Bounding an observable with 2-RDM conditions: 6 electrons in 6 orbitals of the molecule CC1CN(S)O1 with its N–S bond stretched to 3.75 Å

The molecule C₃H₇NOS (SMILES CC1CN(S)O1, with its heavy atoms numbered from the left), with its N–S bond stretched from 1.71 to 3.75 Å. Bond lengths in Å: N–O 1.45; S–H13 1.34. We keep 6 electrons in 6 localized RHF/6-31G orbitals, and freeze the other 50. Filled in the mean field: 1 = σ(N–O), 2 = σ(S–H13), 3 = σ(N–S). Empty: 4 = σ*(N–S), 5 = σ*(S–H13), 6 = σ*(N–O).

H = Σ h_pq E_pq + ½ Σ (pq|rs)(E_pq E_rs − δ_qr E_ps), where E_pq = a_p†a_q + b_p†b_q, and a and b annihilate up and down electrons. Our bounds are for this finite model, defined by these rounded integrals, with h_pq = h_qp, (pq|rs) = (qp|rs) = (rs|pq) and all others zero. Repulsion integrals under 3 were replaced by their mean field. All energies are in millihartree.
h11 = −2372, h22 = −2071, h33 = −1663, h44 = −1728, h55 = −1331, h66 = −1609, h13 = −1, h16 = −64, h23 = −24, h24 = 16, h25 = −40, h34 = −84, h35 = −7, h36 = −11, h45 = 3, h46 = −6
(11|11) = 725, (11|22) = 121, (11|33) = 244, (11|44) = 408, (11|55) = 121, (11|66) = 677, (22|22) = 601, (22|33) = 297, (22|44) = 208, (22|55) = 540, (22|66) = 124, (33|33) = 330, (33|44) = 316, (33|55) = 290, (33|66) = 261, (44|44) = 425, (44|55) = 205, (44|66) = 442, (55|55) = 528, (55|66) = 124, (66|66) = 691
(13|13) = 7, (14|14) = 14, (16|16) = 210, (23|23) = 17, (24|24) = 8, (25|25) = 140, (34|34) = 158, (35|35) = 12, (36|36) = 8, (45|45) = 6, (46|46) = 22
(11|16) = −47, (11|24) = −7, (11|25) = 5, (11|34) = 160, (11|36) = 8, (11|46) = −3, (22|16) = 9, (22|23) = 5, (22|24) = 3, (22|25) = −52, (22|34) = −110, (22|35) = 3, (33|16) = 50, (33|23) = 5, (33|24) = −3, (33|25) = 47, (33|34) = −19, (44|16) = 81, (44|24) = −6, (44|25) = 26, (44|34) = 115, (44|46) = −3, (55|16) = 9, (55|23) = 3, (55|24) = 3, (55|25) = −60, (55|34) = −106, (66|16) = 6, (66|24) = −7, (66|25) = 5, (66|34) = 181, (66|36) = 7, (66|46) = −5
(13|14) = 9, (13|16) = 5, (13|36) = 7, (13|46) = 10, (14|36) = 9, (14|46) = 12, (16|34) = 55, (23|24) = −11, (23|35) = 12, (23|45) = −9, (24|34) = −4, (24|35) = −8, (24|45) = 6, (25|34) = −29, (34|36) = 3, (34|46) = −3, (35|45) = −8, (36|46) = 13

We want two-sided bounds on A = S3·S4, the spin correlation of σ(N–S) and σ*(N–S), in the lowest singlet. Which conditions matter for it? The variational 2-RDM (two-electron reduced density matrix) lower bound, or bootstrap, is a semidefinite program. Its unknowns are the one- and two-body moments (expectation values), and it minimizes ⟨H⟩ under conditions that the true state meets. The moments that it finds, the minimizer, need not be those of any state. They can be taken real, and averaged over spin rotations. We start with the sum rules ⟨N⟩ = 6, ⟨E_pq N⟩ = 6⟨E_pq⟩ and ⟨S²⟩ = 0, and with ⟨O†O⟩ ≥ 0 for every O that removes two electrons (the P condition), adds two (Q) or moves one (G). To bound A, we minimize ⟨A⟩ or ⟨−A⟩ instead, with the ceiling ⟨H⟩ ≤ −8098.61, which is just above the energy of multireference CISD (up to two electrons moved from 222000, 220200 or 221100). We build several such CI states with the help of the exact eigenvector, and pick one with a small error. At each step we try further conditions, going on to larger ones, up to a limit, if none gains much. We shortlist them by their results, and from that list keep the cheapest that narrows the range at least nine tenths as much as the best. Tables also give the gain in the energy bound.

For orbital 1, say, α1 = a1†a1, β1 = b1†b1, α1′ = 1 − α1, n1 = E11, m1 = 2 − n1, S1 is its spin, and z1, s1 and d1 project on zero, single and double occupation. A configuration lists the number of electrons in each orbital. We compare with a trial state, here the lowest singlet eigenvector, at −8099.255. Its main configurations, with their weights rounded down, are 222000 64.9%, 220200 23.7%, 221100 8.1%, 022002 1.0%, 202020 0.63%, 020202 0.40%. Numbers are computed in floating point unless they are called proved. Proved bounds are rounded outwards. Unproved energies and gains can be off by 1 in their last digit, as we round them so that they add up. Working uses the printed numbers, an expectation value given without working uses the unrounded moments, and a 0 may be a small number rounded.

The trial state has ⟨A⟩ = −0.0631. Adding λA to H, made Hermitian, would change its energy by λ⟨A⟩ − ½χλ² to second order, with χ = 0.304 per hartree. So actual states with a small extra energy g can shift ⟨A⟩ by about √(2χg). P, Q and G bound the energy by −8103.562, which is g = 4.952 below the ceiling, and that suggests a range of ±0.0549. Diagonalizing H + λA for all λ shows that actual singlet states within that g shift it by −0.0650 and +0.0437 at most.

Step 1. The range is −0.1212 to −0.0094, a width of 0.1118. We always look at the end that is further from the trial state's value. Here that is the lower end, the minimizer of ⟨A⟩. We show a few of the moments, rounded, in units of 10⁻⁴. We mostly pick ones that differ a lot from the trial state's, or that A or a test below depends on.
moment | meaning | trial state | minimizer
m3 | holes in σ(N–S) | 5781 | 6751
m1m3 | holes in σ(N–O) times holes in σ(N–S) | 214 | 331
S3·S4 | spin correlation of σ(N–S) and σ*(N–S) | −631 | −1212
E43 | an electron from σ(N–S) to σ*(N–S) | 1318 | 1423
E43m3 | an electron from σ(N–S) to σ*(N–S), times holes in σ(N–S) | −2032 | −2868
E43n4 | an electron from σ(N–S) to σ*(N–S), times electrons in σ*(N–S) | −2032 | −2872
E41E64 | electrons from σ(N–O) to σ*(N–S) and from σ*(N–S) to σ*(N–O) | −51 | −359
Against the trial state, the minimizer changes the terms of H that move no electrons by +24.52. Among the others, it saves most on moving an electron from σ(N–S) to σ*(N–S) (−22.73).

In the first two steps we search separately for broken equations ⟨[H, E_pq]⟩ = 0, and may reserve a numbered test for one of them, even if other kinds of test promise more. To find the other numbered tests, we scan thousands of simple inequalities at the minimizer, and pick a few that it breaks, favouring short ones with a large estimated gain. For contrast, we sometimes add one that it meets.

(1) An eigenstate's energy doesn't change to first order when σ*(N–S) is rotated into σ(N–S), so ⟨[H, E34]⟩ = 0. We write out the commutator's largest terms, with the moments as plain numbers, and add the others last.
⟨[H, E34]⟩ = ⟨−134 E43² + 302 E43m3 + 67 m3n4 − 116 n4 + 207 E43n4 + 230 d4 − 389 E43 + …⟩ = −134(−0.7684) + 302(−0.2868) + 67(1.1865) − 116(0.6751) + 207(−0.2872) + 230(0.2564) − 389(0.1423) + (−24.34) ≈ −62.64, which is impossible.

Erdahl's T2 condition is ⟨O†O + OO†⟩ ≥ 0 for any sum O of products of a creator followed by two annihilators. The three-body terms cancel.
(2) This tests the amplitude for moving an electron from σ(N–O) to σ*(N–O) with the T2 operators u = b6†a1a6, v = b4†a3a4 and w = b4†a4a6, writing (u,v) for ⟨u†v + vu†⟩.
(u,u) = ⟨α1α6β6′ + α1′α6′β6⟩ = ⟨½ n6 − d6 + ⅔ S1·S6⟩ = ½(383) − 183 + ⅔(−7) ≈ 3.8
(v,v) = ⟨α3α4β4′ + α3′α4′β4⟩ = ⟨½ n4 − d4 + ⅔ S3·S4⟩ = ½(6751) − 2564 + ⅔(−1212) = 3.5
(w,w) = ⟨α4β4′α6 + α4′β4α6′⟩ = ⟨½ n4 − d4 + ⅔ S4·S6⟩ = ½(6751) − 2564 + ⅔(−2) ≈ 810
(u,v) = 0
(u,w) = ⟨−a4†b6†b4a1⟩ = ⟨−⅙ E61n4 − ⅓ E41E64⟩ = −⅙(−32) − ⅓(−359) = 125
(v,w) = ⟨−a6†a3α4 + a6†a3β4⟩ = ⟨⅙ E63n4 + ⅓ E43E64⟩ = ⅙(−71) + ⅓(−87) ≈ −41
For O = 8u − 3v − w, (O,O) = 64(3.8) + 9(3.5) + 810 − 48(0) − 16(125) + 6(−41) ≈ −1161, which is impossible. The trial state gives 451.

(3) An odd number of electrons in σ(N–O), σ(N–S) and σ*(N–O) leaves a net spin. With Y = m1 − m3 − n6 + 1 and T = S1 + S3 + S6, Y + 2Tz is odd, so its square is at least 1, and averaging over rotations gives 3Y² + 4T² ≥ 3.
⟨Y²⟩ = ⟨1 + 3 m1 − m3 − n6 + 2 z1 + 2 z3 + 2 d6 − 2 m1m3 − 2 m1n6 + 2 m3n6⟩ = 10000 + 3(376) − 6751 − 383 + 2(182) + 2(2558) + 2(183) − 2(331) − 2(741) + 2(310) = 8316
⟨T²⟩ = ⟨¾ s1 + ¾ s3 + ¾ s6 + 2 S1·S3 + 2 S1·S6 + 2 S3·S6⟩ = ¾(13) + ¾(1635) + ¾(17) + 2(−11) + 2(−7) + 2(−3) ≈ 1207
⟨3Y² + 4T² − 3⟩ = 3(8316) + 4(1207) − 30000 = −224, which is impossible. The trial state gives 54.

T1 is like T2, but for products of three annihilators. Three sets in braces give the orbitals for each of O's three factors. Doublet or quartet limits O to that spin. A triangle inequality says that the probabilities of an occupation pattern on three spin orbitals and of its opposite have a nonnegative sum. The Brillouin conditions are ⟨[H, E_pq]⟩ = 0, which holds in any eigenstate.
A condition's cost is its number of Lagrange multipliers: one for an equation or inequality, and r(r + 1)/2 for each spin block with r rows, which makes 2034 for P, Q and G.
To search for good orbitals for a type of condition, we estimate the gains of many choices for the end that we look at, solve with up to three of the most promising, and list the best for that end. Other candidates may just take the orbitals of a numbered test. In all we solve with 13 conditions, and list 9.
condition | cost | energy gain | least ⟨A⟩ | greatest ⟨A⟩ | width
(2) alone | 1 | 0.146 | −0.1175 | −0.0094 | 0.1081
(1) alone | 1 | 0.000 | −0.0950 | −0.0218 | 0.0732
(3) alone | 1 | 1.054 | −0.1210 | −0.0213 | 0.0997
(2) with any coefficients | 6 | 0.233 | −0.1173 | −0.0094 | 0.1079
Brillouin conditions | 15 | 0.000 | −0.0948 | −0.0224 | 0.0724
doublet T2 on {3,4}†{1}{1,4,6} | 55 | 1.838 | −0.1130 | −0.0249 | 0.0881
T1 on {4}{1,3}{1,3,4,6} | 61 | 1.727 | −0.1158 | −0.0250 | 0.0908
quartet T2 on {1,4,6}†{1,4,6}{3,4,6} | 171 | 1.190 | −0.1082 | −0.0130 | 0.0952
all triangle inequalities | 440 | 1.088 | −0.1210 | −0.0222 | 0.0988
The Brillouin conditions close 0% of the energy gap, but 35% of the range. We keep (1) alone.

Step 2. We look at the upper end, the minimizer of ⟨−A⟩.
moment | meaning | trial state | minimizer
m1n4 | holes in σ(N–O) times electrons in σ*(N–S) | 215 | 706
m3n4 | holes in σ(N–S) times electrons in σ*(N–S) | 10671 | 7772
m3n5 | holes in σ(N–S) times electrons in σ*(S–H13) | 136 | 660
S3·S4 | spin correlation of σ(N–S) and σ*(N–S) | −631 | −218
E52² | a pair from σ(S–H13) to σ*(S–H13) | −1958 | −2449
With K = n4 + n5 + n6 electrons excited, ⟨K(K − 1)⟩/⟨K⟩ would be 1 for double excitations alone. It is 0.97 in the trial state and 1.31 in the minimizer, whose excitations come in larger bunches.

(4) An odd number of electrons in σ(S–H13), σ(N–S) and σ*(S–H13) leaves a net spin. With Y = m2 + m3 − n5 − 1 and T = S2 + S3 + S5, Y + 2Tz is odd, so 3Y² + 4T² ≥ 3.
⟨Y²⟩ = ⟨1 − m2 − m3 + 3 n5 + 2 z2 + 2 z3 + 2 d5 + 2 m2m3 − 2 m2n5 − 2 m3n5⟩ = 10000 − 367 − 4113 + 3(373) + 2(163) + 2(1829) + 2(167) + 2(76) − 2(670) − 2(660) = 8449
⟨T²⟩ = ⟨¾ s2 + ¾ s3 + ¾ s5 + 2 S2·S3 + 2 S2·S5 + 2 S3·S5⟩ = ¾(41) + ¾(454) + ¾(38) + 2(−45) + 2(3) + 2(−16) ≈ 284
⟨3Y² + 4T² − 3⟩ = 3(8449) + 4(284) − 30000 = −3517, which is impossible. The trial state gives 0.1.

(5) This tests the spins and occupations of σ(N–O), σ*(N–S) and σ*(N–O) with the T1 operators u = a1a4b6 and v = a1b4a6.
(u,u) = ⟨α1α4β6 + α1′α4′β6′⟩ = ⟨½ m1 − ¼ m1n4 − ¼ m1n6 + ¼ n4n6 + ⅓ S1·S4 − ⅓ S1·S6 − ⅓ S4·S6⟩ = ½(440) − ¼(706) − ¼(800) + ¼(117) + ⅓(−8) − ⅓(−2) − ⅓(−46) ≈ −114, which is already impossible
(v,v) = ⟨α1β4α6 + α1′β4′α6′⟩ = ⟨½ m1 − ¼ m1n4 − ¼ m1n6 + ¼ n4n6 − ⅓ S1·S4 + ⅓ S1·S6 − ⅓ S4·S6⟩ = ½(440) − ¼(706) − ¼(800) + ¼(117) − ⅓(−8) + ⅓(−2) − ⅓(−46) ≈ −110, which is already impossible
(u,v) = ⟨−a4†b6†b4a6⟩ = ⟨⅔ S4·S6⟩ = ⅔(−46) ≈ −31
For O = u + v, (O,O) = −114 + (−110) + 2(−31) = −286, which is impossible. The trial state gives 2.

Braces limit O to some orbitals. We can ask that a few orbitals have a positive reduced density matrix, with only the electron numbers and spins that the other orbitals can complete. Its higher moments are new unknowns, shared with any other condition on those orbitals. The stability condition is ⟨[O†, [H, O]]⟩ ≥ 0 for every combination O of the E_pq, which keeps N and S and so can't lower the energy.
We solve with 13 conditions, and list 10.
condition | cost | energy gain | least ⟨A⟩ | greatest ⟨A⟩ | width
(5) with any coefficients | 3 | 1.088 | −0.0950 | −0.0377 | 0.0573
Brillouin conditions | 15 | 0.000 | −0.0948 | −0.0224 | 0.0724
(4) for every choice of orbitals | 20 | 1.045 | −0.0947 | −0.0383 | 0.0564
density matrix of {2,3,5} | 105 | 1.808 | −0.0902 | −0.0408 | 0.0494
density matrix of {1,4,6} | 105 | 2.334 | −0.0881 | −0.0421 | 0.0460
T2 on {3,4}†{1,2}{5,6} | 172 | 1.105 | −0.0944 | −0.0379 | 0.0565
quartet T1 | 210 | 1.163 | −0.0944 | −0.0385 | 0.0559
T1 on {2,3,4,5} | 220 | 2.147 | −0.0884 | −0.0419 | 0.0465
density matrices of {1,3,6}, {2,4,5} and {3,4,5} | 315 | 2.859 | −0.0855 | −0.0448 | 0.0407
stability condition | 666 | 0.000 | −0.0950 | −0.0218 | 0.0732
The Brillouin conditions close 0% of the energy gap, and 1% of the range. We keep the density matrices of {1,3,6}, {2,4,5} and {3,4,5}.

Step 3. We look at the lower end, the minimizer of ⟨A⟩.
moment | meaning | trial state | minimizer
m3n4 | holes in σ(N–S) times electrons in σ*(N–S) | 10671 | 12489
n4n6 | electrons in σ*(N–S) times electrons in σ*(N–O) | 219 | 378
S3·S4 | spin correlation of σ(N–S) and σ*(N–S) | −631 | −855
E43 | an electron from σ(N–S) to σ*(N–S) | 1318 | 1043
E43n6 | an electron from σ(N–S) to σ*(N–S), times electrons in σ*(N–O) | 39 | −186

(6) This tests the amplitude for moving an electron from σ(N–S) to σ*(N–S) with the T1 operators u = a1b3a6, v = a1b4a6 and w = a1b1a4.
(u,u) = ⟨α1β3α6 + α1′β3′α6′⟩ = ⟨½ n6 + ¼ m1m3 − ¼ m1n6 − ¼ m3n6 − ⅓ S1·S3 + ⅓ S1·S6 − ⅓ S3·S6⟩ = 12
(v,v) = ⟨α1β4α6 + α1′β4′α6′⟩ = ⟨½ m1 − ¼ m1n4 − ¼ m1n6 + ¼ n4n6 − ⅓ S1·S4 + ⅓ S1·S6 − ⅓ S4·S6⟩ = 9
(w,w) = ⟨α1β1α4 + α1′β1′α4′⟩ = ⟨½ n4 + z1 − ½ m1n4⟩ = 3400
(u,v) = ⟨−b4†b3α1′ + b4†b3α6⟩ = ⟨−⅓ E43m1 + ⅓ E43n6 + ⅙ E41E13 + ⅙ E63E46⟩ = −19
(u,w) = ⟨a6†b3†b1a4⟩ = ⟨⅓ E31E64 + ⅙ E61E34⟩ = −181
(v,w) = ⟨a6†b4†b1a4⟩ = ⟨⅙ E61n4 + ⅓ E41E64⟩ = −70
For O = 14u + 13v + w, (O,O) = 196(12) + 169(9) + 3400 + 364(−19) + 28(−181) + 26(−70) = −6531, which is impossible. The trial state gives 1691.

(7) W = S5·S6 − 3 S1·S5 vanishes unless σ*(S–H13) has an unpaired electron. If only orbital 6 has one too, W ≥ −¾, and if only 1 has, W ≥ −¾. If both have, W is −½ in the quartet and ½ ± ½√13 in the doublets. So, rounding down, W ≥ −(11/8) s5.
⟨(11/8) s5 + S5·S6 − 3 S1·S5⟩ = (11/8)(26) + (−8) − 3(4) = 15.75, so it holds. The trial state gives 31.

(8) This tests the amplitude for moving two electrons from σ(N–O) and σ(N–S) to σ*(N–S) and σ*(N–O) with the T2 operators u = E46a1, v = E31a1 and w = E36a6.
(u,u) = ⟨n6 + ½ m1n4 − ½ m1n6 − ½ n4n6 − 2 S4·S6⟩ = 24
(v,v) = ⟨½ m3 + z1 − ½ m1m3⟩ = 3426
(w,w) = ⟨1 − ½ m3 − n6 + d6 + ½ m3n6⟩ = 6545
(u,v) = ⟨½ E31E64⟩ = −318
(u,w) = ⟨−½ E41E63 − ½ E61E43⟩ = 515
(v,w) = ⟨½ E61²⟩ = −1266
For O = 14u + v − w, (O,O) = 196(24) + 3426 + 6545 + 28(−318) − 28(515) − 2(−1266) = −6117, which is impossible. The trial state gives 5173.

We solve with 13 conditions, and list 9.
condition | cost | energy gain | least ⟨A⟩ | greatest ⟨A⟩ | width
(6) alone | 1 | 0.147 | −0.0839 | −0.0450 | 0.0389
(8) with any coefficients | 6 | 0.077 | −0.0854 | −0.0450 | 0.0404
Brillouin conditions | 15 | 0.009 | −0.0853 | −0.0454 | 0.0399
T2 on {3,4}†{1,6}{1,6} | 39 | 0.368 | −0.0836 | −0.0462 | 0.0374
quartet T1 on {1,2,3,4,6} | 55 | 0.252 | −0.0848 | −0.0461 | 0.0387
T1 on {1,6}{3,4}{1,3,6} | 115 | 0.676 | −0.0802 | −0.0480 | 0.0322
T1 on {1,3,4,6} | 220 | 0.885 | −0.0782 | −0.0491 | 0.0291
density matrices of {1,4,6}, {2,3,4} and {3,4,6} | 315 | 0.441 | −0.0818 | −0.0465 | 0.0353
T2 on {1,3,6}†{1,6}{3,4} | 378 | 0.567 | −0.0817 | −0.0475 | 0.0342
We keep T1 on {1,3,4,6}.

T2′ extends T2 by letting each of its two squares add its own single annihilators, on any of the same orbitals, to O.
For comparison, we add whole conditions to P, Q and G in place of ours.
condition | cost | energy gap | width | width with the Brillouin conditions too
all of T1 | 2695 | 0.355 | 0.0494 | 0.0257
all of T2′ | 30201 | 0.064 | 0.0417 | 0.0213

For the conditions that we kept, the Lagrange multipliers write A and −A as constants plus terms with nonnegative expectation values (sum-of-squares certificates, too long to print). Rounding them and the trial state, checking in exact arithmetic and rounding the result outwards proves −0.0783 ≤ ⟨A⟩ ≤ −0.0491.